Necessary and sufficient conditions for the cut and shifted Coulomb potential to bind

In the continuum in three dimensions, H = −∇² − g v(r) (ħ = 1, mass ½), with v(r) = 1/r − 1 for r < 1 and v = 0 beyond. For angular momenta ℓ = 0, 1, 3, 4, 5, 6 and 12, bound the coupling at which the first bound state appears.

Bounds and their coefficients are rounded outwards (lower bounds down, sufficient couplings up). The table of lower bounds and the errors come from the printed numbers.

With t = ln r and λ = ℓ + ½, a sector binds exactly when some w(t), which stands for √r times the radial function, has ∫(w′² + λ²w²) dt < g∫q w² dt, where q = r²v. Hölder's inequality and the sharp Sobolev inequality on the line then require g^p I(p) ≥ C(2λ)^(2p−1), with I(p) = ∫q^p dt and C = p^p Γ(p)²/((p − 1)^(p−1) Γ(2p)) (Glaser–Martin–Grosse–Thirring). p = 1 is Bargmann's condition.

I(1) = ∫₀¹ [1 − r] dr = 1 − 1/2 = 1/2 = 0.5, so g ≥ 4λ
I(5/4) ≈ 0.309012, so g ≥ 6.5975λ^(6/5)
I(3/2) ≈ 0.196350, so g ≥ 7.5595λ^(4/3)
I(2) = ∫₀¹ [r − 2r² + r³] dr = 1/2 − 2/3 + 1/4 = 1/12 ≈ 0.0833333, so g ≥ 8λ^(3/2)
I(3) = ∫₀¹ [r² − 3r³ + 3r⁴ − r⁵] dr = 1/3 − 3/4 + 3/5 − 1/6 = 1/60 ≈ 0.0166667, so g ≥ 7.5595λ^(5/3)
I(4) = ∫₀¹ [r³ − 4r⁴ + 6r⁵ − 4r⁶ + r⁷] dr = 1/4 − 4/5 + 1 − 4/7 + 1/8 = 1/280 ≈ 0.00357143, so g ≥ 7.0190λ^(7/4)
I(6) = ∫₀¹ [r⁵ − 6r⁶ + 15r⁷ − 20r⁸ + 15r⁹ − 6r¹⁰ + r¹¹] dr = 1/6 − 6/7 + 15/8 − 20/9 + 3/2 − 6/11 + 1/12 = 1/5544 ≈ 0.000180375, so g ≥ 6.2767λ^(11/6)
p → ∞ is Hardy's bound. q peaks at r ≈ 0.500, where dq/dr = 1 − 2r vanishes, and q ≤ 0.25 gives g ≥ 4λ².

The resulting lower bounds on g are:
ℓ | p = 1 | 5/4 | 3/2 | 2 | 3 | 4 | 6 | ∞
0 | 2.00 | 2.87 | 2.999 | 2.82 | 2.38 | 2.08 | 1.76 | 1.00
1 | 6.00 | 10.7 | 12.9 | 14.69 | 14.85 | 14.2 | 13.1 | 9.00
3 | 14.0 | 29.6 | 40.1 | 52.3 | 60.9 | 62.86 | 62.4 | 49.0
4 | 18.0 | 40.1 | 56.1 | 76.3 | 92.7 | 97.5 | 98.92 | 81.0
5 | 22.0 | 51.0 | 73.3 | 103 | 129 | 138.6 | 142.9 | 121
6 | 26.0 | 62.3 | 91.7 | 132 | 171 | 185 | 194.1 | 169
12 | 50.0 | 136 | 219 | 353 | 508 | 583 | 643 | 625

As v never rises, the s wave also needs √g ∫√v dr ≥ π/2 (Calogero–Cohn), and ∫√v dr ≈ 1.57080 gives g ≥ 0.99.

Any trial w gives a sufficient coupling, the left side's integral over the right's. Calogero's has a kink at r = R, and the Sobolev optimizers are smooth.
ℓ = 0: √min(r/R, R/r) with R = 0.36 gives 1/0.27419, or 3.65. √sech(ln(r/0.31)) gives (3π/8)/0.378709, or 3.111.
ℓ = 1: min(r/R, R/r)^(3/2) with R = 0.43 gives 3/0.14037, or 21.4. sech(3 ln(r/0.38)/2) gives 4/0.255612, or 15.65.
ℓ = 3: min(r/R, R/r)^(7/2) with R = 0.48 gives 7/0.068516, or 102.2. sech³(7 ln(r/0.42)/6) gives (64/5)/0.199677, or 64.11.
ℓ = 4: min(r/R, R/r)^(9/2) with R = 0.49 gives 9/0.054152, or 166.2. sech⁵(9 ln(r/0.42)/10) gives (1536/77)/0.198435, or 100.53.
ℓ = 5: min(r/R, R/r)^(11/2) with R = 0.49 gives 11/0.044691, or 247. sech⁵(11 ln(r/0.44)/10) gives (512/21)/0.168867, or 144.38.
ℓ = 6: min(r/R, R/r)^(13/2) with R = 0.5 gives 13/0.037988, or 343. sech⁵(13 ln(r/0.46)/10) gives (6656/231)/0.146407, or 196.81.
ℓ = 12: min(r/R, R/r)^(25/2) with R = 0.49 gives 25/0.019931, or 1255. sech⁸(25 ln(r/0.48)/16) gives (163840/2431)/0.0990983, or 680.1.

A validated node count gives the true thresholds, and relative errors are measured from the middle of its interval. The table has them for the better upper bound and for the best finite p above. Its last columns share out the latter's loss, unless that is negligible, between the two inequalities, in the true state (uncertified).
ℓ | between | upper bound's error | p | its error | Hölder's share | Sobolev's
0 | 3.0941 and 3.0942 | 0.54% | 3/2 | 3.1% | 86% | 14%
1 | 15.396 and 15.397 | 1.6% | 3 | 3.5% | 73% | 27%
3 | 63.777 and 63.778 | 0.52% | 4 | 1.4% | 74% | 26%
4 | 99.869 and 99.870 | 0.66% | 6 | 0.95% | 64% | 36%
5 | 143.923 and 143.924 | 0.32% | 6 | 0.71% | 70% | 30%
6 | 195.956 and 195.957 | 0.44% | 6 | 0.95% | 67% | 33%
12 | 675.99 and 676.00 | 0.61% | 6 | 4.9% | 56% | 44%